Testing the textbook uncertainty estimate for a quartic-plus-sextic potential in four dimensions

(a) A particle in four dimensions has H = −∇² + V with V = r⁶ − r⁴/2 (ħ²/2m = 1). E₀ is its lowest energy with angular momentum ℓ = 2. The kinetic energy here is at least 16/⟨r²⟩. Let C be the minimum over s > 0 of F = 16/s² + V(s). Prove or refute the claim E₀ ≥ C.
(b) As in (a), with V = 9r⁶ − r⁴/2.

Bounds, including those on C, are rounded outwards (lower ones down, upper ones up). Gaps and percentages come from the rounded numbers as printed.

(a) Writing ψ = r²Yf(r), with Y a spherical harmonic, makes f a radial function in 8 dimensions, with ∇²f = f″ + 7f′/r and weight r⁷.

Jensen's inequality would settle it if V were convex in r², but −r⁴/2 is concave in it. Here F = s⁶ − s⁴/2 + 16/s², and
  s²(F − 64/5) = s⁸ − s⁶/2 − 64s²/5 + 16 = (s² − 8/5)²(s⁴ + 27s²/10 + 136/25) + (16/25)(s² − 9/5)² ≥ 0
while F(5/4) = 15625/4096 − 625/512 + 256/25 < 12.84. So C is at most that, and at least 64/5 = 12.8.

For real W(r), integrating ‖f′ + Wf‖² by parts gives H = A†A + U, with A = d/dr + W and U = V + div W − W², where div W = W′ + 7W/r (it is enough to treat f that vanish near r = 0). As A†A ≥ 0, E₀ ≥ inf U, and a number lies under U if the difference can be written with no negative term. With W = br² + a/r, U = r⁶ − (b² + 1/2)r⁴ + (9b − 2ab)r + (6a − a²)/r², and inf U is largest near a = 0.403 and b = 1.91. For W = 23r²/12 + 5/(12r),
  div W = 69r/4 + 5/(2r²) and W² = 529r⁴/144 + 115r/72 + 25/(144r²)
  U = r⁶ − 601r⁴/144 + 1127r/72 + 335/(144r²)
  r²(U − 29/2) = r⁸ − 601r⁶/144 + 1127r³/72 − 29r²/2 + 335/144 = (r − 3/4)²[r(r − 11/8)²(r³ + 17r²/4 + 4211r/576 + 2159/288) + (16375/12288)(r − 8/5)² + 767r/6144 + 527/6144] + (1/8)(r − 5/3)² + 457r/24576 + 1177/98304 ≥ 0
so E₀ ≥ 29/2 = 14.5. That exceeds C, so the claim is true here.

Upper bound. The mean energy of any trial state is at least E₀. The state f = e^(−ar²/2) has ⟨rⁿ⁺²⟩/⟨rⁿ⟩ = (n + 8)/(2a), and kinetic energy 4a. So ⟨H⟩ = 4a + 120/a³ − 10/a², which has a minimum near a = 2.95, and a = 3 gives E₀ ≤ 12 + 40/9 − 10/9 = 46/3 < 15.34.

A more flexible state does better. Take f = (1 + 4r²)φ with φ = e^(−2r²), so that f′/φ = 4r − 16r³. Averaging over the normalized φ², ⟨rⁿ⁺²⟩/⟨rⁿ⟩ = (n + 8)/8, so ⟨r²⟩ = 1, ⟨r⁴⟩ = 5/4, ⟨r⁶⟩ = 15/8 and ⟨r¹⁰⟩ = 105/16. Then
  norm = ⟨16r⁴ + 8r² + 1⟩ = 20 + 8 + 1 = 29
  kinetic = ⟨256r⁶ − 128r⁴ + 16r²⟩ = 480 − 160 + 16 = 336
  potential = ⟨16r¹⁰ − 3r⁶ − r⁴/2⟩ = 105 − 45/8 − 5/8 = 395/4
and E₀ ≤ (336 + 395/4)/29 = 1739/116 < 15.00.

So 14.50 ≤ E₀ ≤ 15.00, a gap of 3.4% of the height above the bottom of the well (14.9). Numerically (uncertified) E₀ ≈ 14.905. On the same scale the lower bound misses it by 2.7%, and the upper bounds 15.34 and 15.00 by 2.9% and 0.64%. C ≈ 12.815 lies below the numerical E₀ by 14% of that scale.

(b) Jensen's inequality would settle it if V were convex in r², but −r⁴/2 is concave in it. Here F = 9s⁶ − s⁴/2 + 16/s², and
  s²(F − 191/8) = 9s⁸ − s⁶/2 − 191s²/8 + 16 = (s² − 7/8)²(9s⁴ + 61s²/4 + 755/64) + 8(s² − 477/512)² + 799/32768 ≥ 0
while F(11/12) = 1771561/331776 − 14641/41472 + 2304/121 < 24.03. So C is at most that, and at least 191/8 > 23.87.

With W = br² + a/r, U = 9r⁶ − (b² + 1/2)r⁴ + (9b − 2ab)r + (6a − a²)/r², and inf U is largest near a = 0.455 and b = 4.62. For W = 91r²/20 + 1/(2r),
  div W = 819r/20 + 3/r² and W² = 8281r⁴/400 + 91r/20 + 1/(4r²)
  U = 9r⁶ − 8481r⁴/400 + 182r/5 + 11/(4r²)
  r²(U − 1077/40) = 9r⁸ − 8481r⁶/400 + 182r³/5 − 1077r²/40 + 11/4 = (r − 1)²[(r − 2/3)²(9r⁴ + 30r³ + 1671r²/40 + 431r/12 + 953/360) + 8(r − 13/30)² + 577/8100] + 9r⁶/400 ≥ 0
so E₀ ≥ 1077/40 > 26.92. That exceeds C, so the claim is true here.

Upper bound. The state f = e^(−ar²/2) has ⟨rⁿ⁺²⟩/⟨rⁿ⟩ = (n + 8)/(2a), and kinetic energy 4a. So ⟨H⟩ = 4a + 1080/a³ − 10/a², which has a minimum near a = 5.29, and a = 5 gives E₀ ≤ 20 + 216/25 − 2/5 = 706/25 = 28.24.

A more flexible state does better. Take f = (1 + 4r²)φ with φ = e^(−7r²/2), so that f′/φ = r − 28r³. Averaging over the normalized φ², ⟨rⁿ⁺²⟩/⟨rⁿ⟩ = (n + 8)/14, so ⟨r²⟩ = 4/7, ⟨r⁴⟩ = 20/49, ⟨r⁶⟩ = 120/343, ⟨r⁸⟩ = 120/343 and ⟨r¹⁰⟩ = 960/2401. Then
  norm = ⟨16r⁴ + 8r² + 1⟩ = 320/49 + 32/7 + 1 = 593/49
  kinetic = ⟨784r⁶ − 56r⁴ + r²⟩ = 1920/7 − 160/7 + 4/7 = 252
  potential = ⟨144r¹⁰ + 64r⁸ + 5r⁶ − r⁴/2⟩ = 138240/2401 + 7680/343 + 600/343 − 10/49 = 195710/2401
and E₀ ≤ (252 + 195710/2401)/(593/49) < 27.56.

So 26.92 ≤ E₀ ≤ 27.56, a gap of 2.3% of the height above the bottom of the well (27.4). Numerically (uncertified) E₀ ≈ 27.434. On the same scale the lower bound misses it by 1.9%, and the upper bounds 28.24 and 27.56 by 2.9% and 0.46%. C ≈ 23.926 lies below the numerical E₀ by 13% of that scale.